Ground state of 6 logarithmic charges on the interval (−1, 1) beside 3 fixed charges

6 classical unit charges move on the interval (−1, 1), with the pair energy −ln|x − x′|. Each also has the energy U(x) = −(3/2) ln|x + 1| − 3 ln|x| − (3/2) ln|x − 1|, from a charge 3/2 fixed at −1, a charge 3 fixed at 0 and a charge 3/2 fixed at 1. Find the lowest energy E₀, and how many charges lie on each side of 0.

Bounds, including the cost of any other n, are rounded outwards (lower ones down, upper ones up). Gaps come from the printed bounds.

With the order fixed, and the number n of charges left of 0, every term is convex, so the energy lies above its tangent plane and a stationary point is that sector's minimum. Following Stieltjes, let y = Π(x − x_i). The force on x_i from the other mobile charges is y″/(2y′), and must equal U′ = −(3/2)/(x + 1) − 3/x − (3/2)/(x − 1). So (x³ − x)y″ + (12x² − 6)y′ vanishes at all 6 zeros of y, and is a multiple of y. The leading power fixes the factor as 102x + λ, with λ still free.

Moving 102xy to the left leaves a tridiagonal eigenvalue problem for λ:
1 ↦ −102x
x ↦ −90x² − 6
x² ↦ −76x³ − 14x
x³ ↦ −60x⁴ − 24x²
x⁴ ↦ −42x⁵ − 36x³
x⁵ ↦ −22x⁶ − 50x⁴
x⁶ ↦ −66x⁵
The leading minors of λ minus this matrix, by the three-term recursion, are
λ
λ² − 612
λ³ − 1872λ
λ⁴ − 3696λ² + 1116288
λ⁵ − 5856λ³ + 5159808λ
λ⁶ − 7956λ⁴ + 12921408λ² − 2344204800
λ⁷ − 9408λ⁵ + 21424320λ³ − 9836246016λ

The last has 7 real roots. Each gives a y with a different n, as isolating its zeros in interval arithmetic shows, so every sector is covered. Σx and E use the unrounded zeros.
λ | Σx | zeros | n | E, at least
−78.841 | −3.584 | −0.937, −0.835, −0.699, −0.539, −0.37, −0.205 | 6 | 36.4398
−50.778 | −2.308 | −0.926, −0.808, −0.651, −0.467, −0.271, 0.814 | 5 | 27.1464
−24.774 | −1.126 | −0.913, −0.774, −0.587, −0.365, 0.645, 0.868 | 4 | 21.8218
0 | 0 | −0.896, −0.726, −0.491, 0.491, 0.726, 0.896 | 3 | 20.088364
24.774 | 1.126 | −0.868, −0.645, 0.365, 0.587, 0.774, 0.913 | 2 | 21.8218
50.778 | 2.308 | −0.814, 0.271, 0.467, 0.651, 0.808, 0.926 | 1 | 27.1464
78.841 | 3.584 | 0.205, 0.37, 0.539, 0.699, 0.835, 0.937 | 0 | 36.4398
Each sector attains its E, so 20.088364 ≤ E₀ ≤ 20.088365, with n = 3. Any other n costs at least 1.7 more. For n = 3, y ≈ x⁶ − 1.571x⁴ + 0.7444x² − 0.1022.

Cluster bounds, for comparison. Averaging over all subsets of m charges, E is 30/(m(m − 1)) times the mean energy of a subset in the weaker field tU, with t = (m − 1)/5. The same equation gives a subset's minimum. The last column is the gap per pair, relative to the unit coupling.
m | t | best positions | minimum | factor | lower bound | gap
2 | 1/5 | −0.804, 0.804 | 0.41058 | 15 | 6.158 | 93%
3 | 2/5 | −0.875, −0.48, 0.811 | 3.11438 | 5 | 15.571 | 30%
4 | 3/5 | −0.873, −0.566, 0.566, 0.873 | 6.77051 | 5/2 | 16.926 | 21%
5 | 4/5 | −0.899, −0.705, −0.437, 0.614, 0.871 | 12.96991 | 3/2 | 19.454 | 4.2%